Completing the square for a particle on the 3-sphere

(a) A particle on the unit 3-sphere has H = −∇² + V with V = 4 cos θ + cos³θ (ħ²/2m = 1), where θ is the angle from a pole. E₀ is its lowest energy. Bound E₀ from below by factorizing H, and from above by a trial state.
(b) As in (a), with V = 4 cos θ + 4 cos³θ.
(c) As in (a), with V = 4 cos θ + 16 cos³θ.

Bounds are rounded outwards (lower ones down, upper ones up). Gaps, and the percentages by which bounds miss, come from the rounded numbers as printed.

(a) The ground state has no node, so work among functions of θ alone. Here ∇²ψ = ψ″ + 2ψ′ cot θ, with weight sin²θ. With c = cos θ ∈ [−1, 1], V = c³ + 4c.

For real W(θ), integrating ‖ψ′ + Wψ‖² by parts gives H = A†A + U, with A = d/dθ + W and U = V + div W − W², where div W = W′ + 2W cot θ. As A†A ≥ 0, E₀ ≥ inf U, and a number lies under U if the difference can be written with no negative term.

With W = a sin θ, U = c³ + a²c² + (3a + 4)c − a², and inf U is largest near a = −1.18. For W = −(19/16) sin θ,
  div W = −57c/16 and W² = 361/256 − 361c²/256
  U = c³ + 361c²/256 + 7c/16 − 361/256
  U + 73/50 = c³ + 361c²/256 + 7c/16 + 319/6400 = (c + 1/5)²(c + 1293/1280) + (151/16000 − 21c/3200) ≥ 0
so E₀ ≥ −73/50 = −1.46.

Upper bound. The mean energy of any trial state is at least E₀. Take ψ = 1 − c, so that ψ′ = sin θ. Averaging over the normalized measure, ⟨cⁿ⁺²⟩/⟨cⁿ⟩ = (n + 1)/(n + 4) and odd moments vanish, so ⟨c²⟩ = 1/4 and ⟨c⁴⟩ = 1/8. Then
  norm = ⟨c² − 2c + 1⟩ = 1/4 + 1 = 5/4
  kinetic = ⟨−c² + 1⟩ = −1/4 + 1 = 3/4
  potential = ⟨c⁵ − 2c⁴ + 5c³ − 8c² + 4c⟩ = −1/4 − 2 = −9/4
and E₀ ≤ (3/4 − 9/4)/(5/4) = −6/5 = −1.2.

A more flexible state does better. Take ψ = 1 − 4c/3 + 2c²/3, so that ψ′ = (4/3 − 4c/3) sin θ. With ⟨c⁶⟩ = 5/64 as well,
  norm = ⟨4c⁴/9 − 16c³/9 + 28c²/9 − 8c/3 + 1⟩ = 1/18 + 7/9 + 1 = 11/6
  kinetic = ⟨−16c⁴/9 + 32c³/9 − 32c/9 + 16/9⟩ = −2/9 + 16/9 = 14/9
  potential = ⟨4c⁷/9 − 16c⁶/9 + 44c⁵/9 − 88c⁴/9 + 121c³/9 − 32c²/3 + 4c⟩ = −5/36 − 11/9 − 8/3 = −145/36
and E₀ ≤ (14/9 − 145/36)/(11/6) = −89/66 < −1.348.

So −1.460 ≤ E₀ ≤ −1.348, a gap of 3.1% of the zero-point energy (3.64). Numerically (uncertified) E₀ ≈ −1.3624. On the same scale the lower bound misses it by 2.7%, and the upper bounds −1.200 and −1.348 by 4.5% and 0.40%. In the numerical state, ⟨A†A⟩ makes up 5% of E₀ + 73/50 and ⟨U + 73/50⟩ the other 95%.

(b) With c = cos θ ∈ [−1, 1], V = 4c³ + 4c.

With W = a sin θ, U = 4c³ + a²c² + (3a + 4)c − a², and inf U is largest near a = −1.69. For W = −(5/3) sin θ,
  div W = −5c and W² = 25/9 − 25c²/9
  U = 4c³ + 25c²/9 − c − 25/9
  U + 3 = 4c³ + 25c²/9 − c + 2/9 = (c + 1)[4(c − 11/72)² + 167/1296] ≥ 0
so E₀ ≥ −3.

Upper bound. Take ψ = 1 − c, so that ψ′ = sin θ. Averaging over the normalized measure, ⟨cⁿ⁺²⟩/⟨cⁿ⟩ = (n + 1)/(n + 4) and odd moments vanish, so ⟨c²⟩ = 1/4 and ⟨c⁴⟩ = 1/8. Then
  norm = ⟨c² − 2c + 1⟩ = 1/4 + 1 = 5/4
  kinetic = ⟨−c² + 1⟩ = −1/4 + 1 = 3/4
  potential = ⟨4c⁵ − 8c⁴ + 8c³ − 8c² + 4c⟩ = −1 − 2 = −3
and E₀ ≤ (3/4 − 3)/(5/4) = −9/5 = −1.8.

A more flexible state does better. Take ψ = 1 − 2c + c², so that ψ′ = (2 − 2c) sin θ. With ⟨c⁶⟩ = 5/64 as well,
  norm = ⟨c⁴ − 4c³ + 6c² − 4c + 1⟩ = 1/8 + 3/2 + 1 = 21/8
  kinetic = ⟨−4c⁴ + 8c³ − 8c + 4⟩ = −1/2 + 4 = 7/2
  potential = ⟨4c⁷ − 16c⁶ + 28c⁵ − 32c⁴ + 28c³ − 16c² + 4c⟩ = −5/4 − 4 − 4 = −37/4
and E₀ ≤ (7/2 − 37/4)/(21/8) = −46/21 < −2.19.

So −3.00 ≤ E₀ ≤ −2.19, a gap of 14% of the zero-point energy (5.68). Numerically (uncertified) E₀ ≈ −2.317. On the same scale the lower bound misses it by 12%, and the upper bounds −1.80 and −2.19 by 9.1% and 2.2%. In the numerical state, ⟨A†A⟩ makes up 1% of E₀ + 3 and ⟨U + 3⟩ the other 99%.

(c) With c = cos θ ∈ [−1, 1], V = 16c³ + 4c.

With W = ac sin θ, U = a²c⁴ + 16c³ + (4a − a²)c² + 4c − a, and inf U is largest near a = 4.05. For W = 4c sin θ,
  div W = 16c² − 4 and W² = 16c² − 16c⁴
  U = 16c⁴ + 16c³ + 4c − 4
  U + 9 = 16c⁴ + 16c³ + 4c + 5 = 16(c² + c/2 − 1/4)² + 4(c + 1)² ≥ 0
so E₀ ≥ −9.

Upper bound. Take ψ = 1 − 2c, so that ψ′ = 2 sin θ. Averaging over the normalized measure, ⟨cⁿ⁺²⟩/⟨cⁿ⟩ = (n + 1)/(n + 4) and odd moments vanish, so ⟨c²⟩ = 1/4 and ⟨c⁴⟩ = 1/8. Then
  norm = ⟨4c² − 4c + 1⟩ = 1 + 1 = 2
  kinetic = ⟨−4c² + 4⟩ = −1 + 4 = 3
  potential = ⟨64c⁵ − 64c⁴ + 32c³ − 16c² + 4c⟩ = −8 − 4 = −12
and E₀ ≤ (3 − 12)/2 = −9/2 = −4.5.

A more flexible state does better. Take ψ = 1 − 7c + 8c², so that ψ′ = (7 − 16c) sin θ. With ⟨c⁶⟩ = 5/64 as well,
  norm = ⟨64c⁴ − 112c³ + 65c² − 14c + 1⟩ = 8 + 65/4 + 1 = 101/4
  kinetic = ⟨−256c⁴ + 224c³ + 207c² − 224c + 49⟩ = −32 + 207/4 + 49 = 275/4
  potential = ⟨1024c⁷ − 1792c⁶ + 1296c⁵ − 672c⁴ + 276c³ − 56c² + 4c⟩ = −140 − 84 − 14 = −238
and E₀ ≤ (275/4 − 238)/(101/4) = −677/101 < −6.70.

So −9.00 ≤ E₀ ≤ −6.70, a gap of 19% of the zero-point energy (12.0). Numerically (uncertified) E₀ ≈ −8.003. On the same scale the lower bound misses it by 8.3%, and the upper bounds −4.50 and −6.70 by 29% and 11%. In the numerical state, ⟨A†A⟩ makes up 34% of E₀ + 9 and ⟨U + 9⟩ the other 66%.